Electron capture from Li²⁺ (n = 4) into S¹⁵⁺ (n = 15)

An electron in ℝ³ has H = −½Δ − 16/r_A − 3/r_B in atomic units, with A and B fixed R apart. In ξ = (r_A+r_B)/R and η = (r_B−r_A)/R, the level 18wσ of SLi¹⁸⁺ has axial angular momentum m = 0, no node in ξ and 17 nodes in η, and 19xσ has one more in η (the names are those of the united atom). How close do their energies E come for 40 ≤ R ≤ 55?

Bounds are rounded outwards (lower ones down, upper ones up). Percentages and the tables' bounds on the gap come from the printed numbers.

A's n = 15 parabolic state with n₁ = 0, n₂ = 14 has E ≈ −0.5689 − 3/R − 945/(16R²) − 1255/R³, and B's n = 4 state with n₂ = 3 has E ≈ −9/32 − 16/R − 96/R² − 1664/(3R³). To order 1/R these uncertified curves meet at 13/(2071/7200) = 45.2, and with all their terms at 46.8. Their combinations have 14 + 3 = 17 or 18 nodes in η.

With E = −2p²/R², 2r_Ar_B(H−E) is the sum of X = −∂(ξ²−1)∂ + p²(ξ²−1) − 19Rξ on ξ > 1 and Y = −∂(1−η²)∂ + p²(1−η²) − 13Rη on |η| < 1. Both levels use X's lowest eigenvalue α, with Y's 18th or 19th β. Those never coincide, so 18wσ and 19xσ can't cross. As α + β grows with p and vanishes at a level, the level is above a trial energy exactly when α + β > 0 there. On Laguerre and Legendre series, X and Y are diagonal plus a sum of squares. Dropping the squares beyond a cut gives exact floors under α and β, and zeroing the coefficients beyond it gives ceilings.
At R = 46.2 and p = 27.1, 18wσ has α ≤ −841 and β ≤ 838, so α + β ≤ −3, and 19xσ has α ≥ −842 and β ≥ 844, so α + β ≥ 2. In Y, 734.4(1−η²) − 600.6η crests at η = −0.41 with the value 857.2, 19.8 above 18wσ's β ≈ 837.4, so the electron has to tunnel from B to A.

At 46.2, cuts at N Laguerre and L Legendre terms give:
N | L | 18wσ | 19xσ | apart by at least | time
3 | 29 | [−1.61, −0.65] | [−1.48, −0.61] | overlap | 30 ms
3 | 32 | [−1.28, −0.68] | [−1.08, −0.64] | overlap | 30 ms
3 | 35 | [−0.872, −0.687] | [−0.853, −0.666] | overlap | 40 ms
4 | 38 | [−0.703, −0.690] | [−0.687, −0.680] | 0.003 | 40 ms
4 | 41 | [−0.6948, −0.6929] | [−0.6847, −0.6838] | 0.0082 | 40 ms
4 | 45 | [−0.69342, −0.69339] | [−0.68407, −0.68403] | 0.00932 | 40 ms

From 40 to 55 the two trade places. The last column has each one's probability (uncertified) of being on B's side of the crest in Y's potential.
R | 18wσ | 19xσ | gap ≤ | on B
40 | [−0.765, −0.764] | [−0.722, −0.721] | 0.044 | 0.71, 0.27
42 | [−0.740, −0.739] | [−0.711, −0.710] | 0.030 | 0.72, 0.28
45 | [−0.705, −0.704] | [−0.693, −0.692] | 0.013 | 0.52, 0.45
46.2 | [−0.693395, −0.693394] | [−0.684039, −0.684038] | 0.00936 | 0.24, 0.72
48 | [−0.683, −0.682] | [−0.668, −0.667] | 0.016 | 0.03, 0.94
50 | [−0.674, −0.673] | [−0.650, −0.649] | 0.025 | <0.01, 0.97
55 | [−0.657, −0.656] | [−0.611, −0.610] | 0.047 | <0.01, 0.99

A table says nothing between its rows, but the product RE falls as R grows, by the virial theorem. So on a stretch [x, y] the gap is at least (y × 19xσ's floor at y − x × 18wσ's ceiling at x)/y. For instance,
on [51.5, 55], (51.5×0.667 − 55×0.611)/55 ≥ 0.0135;
on [49.4, 51.5], (49.4×0.675 − 51.5×0.638)/51.5 ≥ 0.00947;
on [48.1, 49.4], (48.1×0.681 − 49.4×0.656)/49.4 ≥ 0.00707;
on [46.67, 47.26], (46.67×0.6899 − 47.26×0.6749)/47.26 ≥ 0.00638;
on [46.19, 46.67], (46.19×0.6934 − 46.67×0.6801)/46.67 ≥ 0.00616;
on [45.71, 46.19], (45.71×0.6975 − 46.19×0.6842)/46.19 ≥ 0.00605;
on [42.5, 44.19], (42.5×0.733 − 44.19×0.698)/44.19 ≥ 0.00696;
on [40, 42.5], (40×0.764 − 42.5×0.708)/42.5 ≥ 0.0110.
11 stretches prove a gap of at least 0.00500, 25 stretches (1.7 s) prove 0.00850, and 56 stretches (3.0 s) prove 0.00920. So the least gap is in [0.00920, 0.00936], which fixes it to 1.7%; its top end is 3.3% of Li²⁺'s n = 4 binding energy.

The slopes of the two series differ by 13/R² + 73.9/R³ − 2101/R⁴ = 0.00638 at R = 46.2. With that, Landau–Zener theory (no bound) gives even odds of capture in one passage at the radial speed π(0.00936)²/(2 ln 2 × 0.00638) = 0.031.